Casimir bounds for Fe₇ as a strip of 5 edge-sharing triangles

All 7 sites are Fe³⁺ (s = 5/2). H = Σ J Sᵢ·Sⱼ over 11 bonds (model values, cm⁻¹):
J = 50 on 1–3, 2–4, 3–5, 4–6, 5–7
J = 10 on 1–2, 2–3, 3–4, 4–5, 5–6, 6–7
Bound E₀, the lowest of its 279,936 energies, by splitting H into solvable pieces.

Bounds are rounded outwards (lower ones down, upper ones up). Gaps, the slack and its shares come from the printed numbers.

If H is a sum of pieces, E₀ is at least the sum of their lowest eigenvalues. S(A) sums the spins on the sites A, so S(A)² = Σ s(s+1) + 2Σ Sᵢ·Sⱼ. Two such spins of sizes a and b, coupled to c (written a ⊗ b → c), have S(A)·S(B) = [c(c+1) − a(a+1) − b(b+1)]/2. Images are under (1 7)(2 6)(3 5).

Minimizing each bond, E₀ ≥ −6×10×(5/2)×(5/2 + 1) − 5×50×(5/2)×(5/2 + 1) = −2712.5. That would need S₃·S(1,2,4,5) = −4×8.75 = −35, below its minimum −27.5.

A star is a site with some of its neighbours. A linear program shares the couplings among stars:
  10 S₃·S(1,2,4,5) ≥ −10×(5/2)×(10 + 1) = −275; likewise S₅·S(3,4,6,7)
  10 S₁·S(2,3) ≥ −10×(5/2)×(5 + 1) = −150; likewise S₇·S(5,6)
  15 S₃·S(1,5) ≥ −15×(5/2)×(5 + 1) = −225; likewise S₅·S(3,7)
  50 S₄·S(2,6) ≥ −50×(5/2)×(5 + 1) = −750
  15 S₁·S₃ ≥ −15×(5/2)×(5/2 + 1) = −131.25; likewise S₅·S₇
Pairs in several pieces get their full J: 2×15 + 2×10 = 50 on 1–3, 3–5 (and pairs equivalent by symmetry). So E₀ ≥ −2×275 − 2×150 − 2×225 − 750 − 2×131.25 = −2312.5. No weights do better: ⟨Sᵢ·Sⱼ⟩ = −6.25 on 1–2, 2–3, 3–4, 3–5, 4–5, 5–6, 6–7; −8.75 on 1–3, 5–7; −7.5 on 2–4, 4–6 obeys all such inequalities at this energy. But it makes S(1,2,3)² = 26.25 + 2×(−2×6.25 − 8.75) = −16.25, below its minimum 0.75.

Adding triangles:
  5 S(1,2,3)² ≥ 5×(1/2)×(3/2) = 3.75; likewise S(5,6,7)²
  20 S₃·S(1,5) ≥ −20×(5/2)×(5 + 1) = −300; likewise S₅·S(3,7)
  5 S(3,4,5)² ≥ 5×(1/2)×(3/2) = 3.75
  50 S₄·S(2,6) ≥ −50×(5/2)×(5 + 1) = −750
  20 S₁·S₃ ≥ −20×(5/2)×(5/2 + 1) = −175; likewise S₅·S₇
Pairs in several pieces get their full J: 2×20 + 10 = 50 on 1–3, 3–5 (and pairs equivalent by symmetry). Subtract the squares' s(s+1) terms, 45×8.75 = 393.75. So E₀ ≥ 2×3.75 − 2×300 + 3.75 − 750 − 2×175 − 393.75 = −2082.5. Bicliques such as S(1,4)·S(2,3) gain nothing.

S(A)², S(B)² and S(A)·S(B) commute, so mixed pieces are solvable too, bonded or not:
  6 S₄·S(1,2,3,6) + 1.5 S(1,2,3,6)² is least at 5/2 ⊗ 5 → 5/2: 6×(−15) + 1.5×30 = −45 [2 images]
  −3 S₂·S(5,6,7) + 1.5 S(5,6,7)² is least at 5/2 ⊗ 5/2 → 5: −3×6.25 + 1.5×8.75 = −5.625 [2 images]
  −6 S₁·S(4,5) + 2 S(4,5)² is least at 5/2 ⊗ 3 → 11/2: −6×7.5 + 2×12 = −21 [2 images]
  4 S₂·S(1,3) + 9.5 S(1,3)² is least at 5/2 ⊗ 0 → 5/2: 4×0 + 9.5×0 = 0 [2 images]
  25 S₃·S(1,5) + 3 S(1,5)² is least at 5/2 ⊗ 5 → 5/2: 25×(−15) + 3×30 = −285 [2 images]
  38 S₄·S(2,6) ≥ −38×(5/2)×(5 + 1) = −570
Pairs in several pieces get their full J: 4 + 2×3 = 10 on 1–2, 2–3; 25 + 19 + 2×3 = 50 on 1–3; 6 − 6 = 0 on 1–4, 1–5; 3 − 3 = 0 on 1–6, 2–5; 38 + 2×6 = 50 on 2–4; 2×3 − 2×3 = 0 on 2–6; 6 + 4 = 10 on 3–4; 2×25 = 50 on 3–5 (and pairs equivalent by symmetry). Subtract the squares' s(s+1) terms, 79×8.75 = 691.25. So E₀ ≥ −2×45 − 2×5.625 − 2×21 − 2×285 − 570 − 691.25 = −1974.5.

Any state's mean energy bounds E₀ from above. A collinear state with 3, 4, 7 down frustrates 1–2, 3–4, 5–6 and gives −5×312.5 − 3×62.5 + 3×62.5 = −1562.5. In a coupled state Sᵢ acts as gᵢS(A) (projection theorem), with g = 1 at first. Joining A to B adds the energy K times the product S(A)·S(B), where K = Σ J gᵢgⱼ over the bonds between them:
  Align S(1,5) to 5: g = 1/2.
  Align S(2,6) to 5: g = 1/2.
  Align S(3,7) to 5: g = 1/2.
  S(2,6) with S₄, 5 ⊗ 5/2 → 5/2: product (8.75 − 30 − 8.75)/2 = −15, K = 2×50×(1/2) = 50, energy −750.
  S(1,5) with S(3,7), 5 ⊗ 5 → 0: product (0 − 30 − 30)/2 = −30, K = 3×50×(1/2)×(1/2) = 37.5, energy −1125.
So E₀ ≤ −750 − 1125 = −1875, with S = 5/2 carried by S(2,4,6).

method | certified E₀ | relative gap to −1901.4
11 bonds | ≥ −2712.5 | 43%
+ 43 stars | ≥ −2312.5 | 22%
+ 5 triangles | ≥ −2082.5 | 9.5%
+ 4 bicliques | ≥ −2082.5 | 9.5%
11 pieces as above | ≥ −1974.5 | 3.8%
best mixed pieces found (<0.1 s) | ≥ −1974.1 | 3.8%
SDP, ⟨O†O⟩ ≥ 0 for O linear in the spins (12 moments, <0.1 s) | ≥ −2213.2 | 16%
SDP, O quadratic (135 moments, <0.1 s) | ≥ −1906.0 | 0.24%
collinear | ≤ −1562.5 | 18%
coupled | ≤ −1875.0 | 1.4%
matrix-product state (80 multiplets kept, S = 3/2, 1 s) | ≤ −1901.4 | 0

Uncertified ⟨Sᵢ·Sⱼ⟩, averaged over images, in the matrix-product state (coupled state in brackets): −2.22 (0.00) on 1–2, −7.69 (−7.50) on 1–3, 0.62 (0.00) on 2–3, −7.49 (−7.50) on 2–4, −0.56 (0.00) on 3–4, −6.82 (−7.50) on 3–5. The last split's slack, −1901.4 + 1974.5 = 73.1, divides among its pieces by how far their means in that state (from unrounded correlations) exceed their minima:
piece | mean | minimum | share with images
4 S₂·S(1,3) + 9.5 S(1,3)² | 13.8 | 0 | 38%
−6 S₁·S(4,5) + 2 S(4,5)² | −10.9 | −21 | 28%
25 S₃·S(1,5) + 3 S(1,5)² | −277.2 | −285 | 21%
−3 S₂·S(5,6,7) + 1.5 S(5,6,7)² | −3.0 | −5.625 | 7%
6 S₄·S(1,2,3,6) + 1.5 S(1,2,3,6)² | −43.3 | −45 | 5%
38 S₄·S(2,6) | −569.15 | −570 | 1%